Energy bounds for the spin-½ XX chain with random bonds

An infinite chain has spins Sₙ of length ½ (ħ = 1). A bond of type A adds SˣₙSˣₙ₊₁ + SʸₙSʸₙ₊₁ to H, and one of type B adds 0.5 (SˣₙSˣₙ₊₁ + SʸₙSʸₙ₊₁). Each bond is independently A with probability 1/3. Bound the ground-state energy per site, e.

Bounds are rounded outwards (lower ones down, upper ones up). Gaps and percentages come from the printed numbers.

Share each term equally among the windows of three spins that hold it. H is the sum of the windows' operators, so e is at least the mean of their lowest levels.

bonds | frequency | operator | lowest level
AA | 1/9 | 0.5 (Sˣ₁Sˣ₂ + Sʸ₁Sʸ₂) + 0.5 (Sˣ₂Sˣ₃ + Sʸ₂Sʸ₃) | −√2/4 ≈ −0.3536
AB | 2/9 | 0.5 (Sˣ₁Sˣ₂ + Sʸ₁Sʸ₂) + 0.25 (Sˣ₂Sˣ₃ + Sʸ₂Sʸ₃) | −√5/8 ≈ −0.2795
BA | 2/9 | 0.25 (Sˣ₁Sˣ₂ + Sʸ₁Sʸ₂) + 0.5 (Sˣ₂Sˣ₃ + Sʸ₂Sʸ₃) | −√5/8 ≈ −0.2795
BB | 4/9 | 0.25 (Sˣ₁Sˣ₂ + Sʸ₁Sʸ₂) + 0.25 (Sˣ₂Sˣ₃ + Sʸ₂Sʸ₃) | −√2/8 ≈ −0.1768

So e ≥ −0.2421.

From above, cut the chain into blocks in symmetrized ground states, so that cut bonds average to zero. For example, open blocks have ground energies −0.500 for A, −0.250 for B, −1.118 for AAA, −0.901 for AAB, −1.031 for ABA, −0.791 for ABB, −0.707 for BAB and −0.559 for BBB. Cuts chosen from left to right, each after seeing the bonds of the longest allowed block and the next bond, give e ≤ −0.17499 for blocks of up to 2 spins, −0.198 for 4, −0.206 for 6, −0.209 for 8 and −0.211 for 10.

In the optimized lower bounds below, each window may pass to the next any operator on their common spins, which can beat the shares printed above. A gap is the distance to −0.211, as a fraction of |e| ≈ 0.211.

spins | words | equal shares | gap | optimized | gap | time
3 | 4 | −0.2421 | 15% | −0.2421 | 15% | 0.1 s
4 | 8 | −0.252 | 19% | −0.241 | 14% | 0.4 s
5 | 16 | −0.234 | 11% | −0.228 | 8.1% | 2 s
6 | 32 | −0.238 | 13% | −0.227 | 7.6% | 14 s

Hence −0.227 ≤ e ≤ −0.211. The lower bound comes from the optimized windows of six spins in this table, by a separate certificate that is not printed. As an uncertified estimate, a matrix-product state on a typical sample of 1500 bonds has −0.219 per site, which suggests that roughly 50% of this gap is the upper bound's.